Band bottom of a body-centred orthorhombic array of quantum dots with space group Ibam

A particle in the infinite continuum has H = −∇²/(4π²) + V. The cell is spanned by perpendicular vectors of lengths 1, 0.8 and 1.25, with the extra translation (1/2, 1/2, 1/2). With centres in fractional coordinates, V = −5 in cubes of side 0.16 (parallel to the axes) centred at (0.15, 0.15, 0.15), (0.15, 0.15, 0.85), (0.15, 0.85, 0.35), (0.15, 0.85, 0.65), (0.35, 0.35, 0.35), (0.35, 0.35, 0.65), (0.35, 0.65, 0.15) and (0.35, 0.65, 0.85); and V = 0 elsewhere. Bound its least energy E₀.

Bounds are rounded outwards (lower ones down, upper ones up), and each term in a sum's upper bound is rounded up. Percentage widths come from the printed numbers.

The cubes fill f = 16×0.16³ ≈ 0.06554 of the cell. So ⟨V⟩ ≈ −0.3277, its variance is σ² ≈ 1.531, and −5 ≤ E₀ ≤ −0.327. Wave vectors are listed in the reciprocal basis, so exp(2πi G·r) is periodic for integers G = (h, j, l) with h + j + l even, and |G|² = h² + 1.5625j² + 0.64l². The ground state is periodic, and every wave but the constant has kinetic energy t = |G|² ≥ 1.64. Temple's bound fails, since 1.64 − 5 doesn't exceed ⟨V⟩. Capping all those t at 1.64 lowers H to 1.64 + V minus 1.64 times the projector on the constant. So E is a lower bound if 1.64 + V − E is positive, with harmonic mean at least 1.64. At E = −3.513 that mean is 1/(0.06554/0.153 + 0.93446/5.153) ≈ 1.6401.

The Fourier coefficients are V(G) = V f F S, where F is the product of sin x/x at x = π × side × each Cartesian component of G, and S is the mean of exp(−2πi G·r) over the centres. Let w sum |V(G)|² over a set of equivalent G, so that by Parseval the w total σ². Among the first shells, it vanishes for (1, 0, 1) and (0, 1, 1). Off the constant, H ≥ t − 5, so by the Schur complement any E below −3.36 with Σ w/(t − 5 − E) ≤ ⟨V⟩ − E is a lower bound. Try E = −3.361, with F and w calculated from unrounded values:

G | count | t | F | S | w | w/(t − 1.639) ≤
(0, 0, 2) | 2 | 2.56 | 0.896 | −0.309 | 0.0164 | 0.0179
(1, 1, 0) | 4 | 2.5625 | 0.897 | 0.345 | 0.0412 | 0.0447
(2, 0, 0) | 2 | 4 | 0.840 | −0.309 | 0.0145 | 0.0062
(1, 1, 2) | 8 | 5.1225 | 0.803 | −0.107 | 0.00631 | 0.0019
(2, 1, 1) | 8 | 6.2025 | 0.765 | −0.452 | 0.1027 | 0.0226
(0, 2, 0) | 2 | 6.25 | 0.757 | −0.309 | 0.0117 | 0.0026

The remaining 1.3382, or 87% of σ², has t ≥ 6.56 and adds at most 0.2720. The total, 0.3679, is under ⟨V⟩ − E ≥ 3.0333, so E₀ ≥ −3.361, which beats −3.513.

Now keep all waves below t = Λ, and write [g] for a function's matrix in them. Schur's bound subtracts ([V²] − [V]²)/(Λ − 5 − E) from [V]. Capping the kinetic energy at Λ replaces [V] by [1/(Λ + V − E)]⁻¹ − Λ + E, since a positive g is at least [1/g]⁻¹. Either way, E is a lower bound if t plus that matrix has no eigenvalue below E.

waves | Λ | Ritz (upper) | Schur | capped | width/(⟨V⟩ − E₀) | time
1 | 1.64 | −0.32 | −3.81 | −3.52 | 2009% | 5 ms
15 | 4 | −0.34 | −2.10 | −1.80 | 917% | 7 ms
55 | 8.81 | −0.39 | −0.82 | −0.73 | 213% | 11 ms
147 | 17.6 | −0.461 | −0.570 | −0.550 | 56% | 38 ms
395 | 33.3 | −0.482 | −0.516 | −0.513 | 19% | 0.3 s
993 | 61.4 | −0.487 | −0.501 | −0.501 | 8.8% | 2.6 s

So −0.501 ≤ E₀ ≤ −0.487. The table's percentages take ⟨V⟩ − E₀ as 0.1593. From 147 waves on, the width falls about as Λ^−1.5. The Ritz state has kinetic energy 0.22, and 14% of its weight in the cubes, which fill 6.6%.

Second-order perturbation theory has Σw/t ≈ 0.0064 + 0.0161 + 0.0036 + 0.0012 + 0.0166 + 0.0019, plus at most 0.2040. Its energy, in [−0.578, −0.373], isn't placed on either side of E₀ by these bounds.

At other strengths:

V scaled by | ⟨V⟩ | capped, one wave | E₀ from 395 waves
−1 | 0.328 | 0.081 | [0.2348, 0.2439]
0.25 | −0.082 | −0.221 | [−0.0905, −0.0893]
1 | −0.328 | −3.513 | [−0.513, −0.482]
4 | −1.311 | −18.477 | [−7.9, −6.3]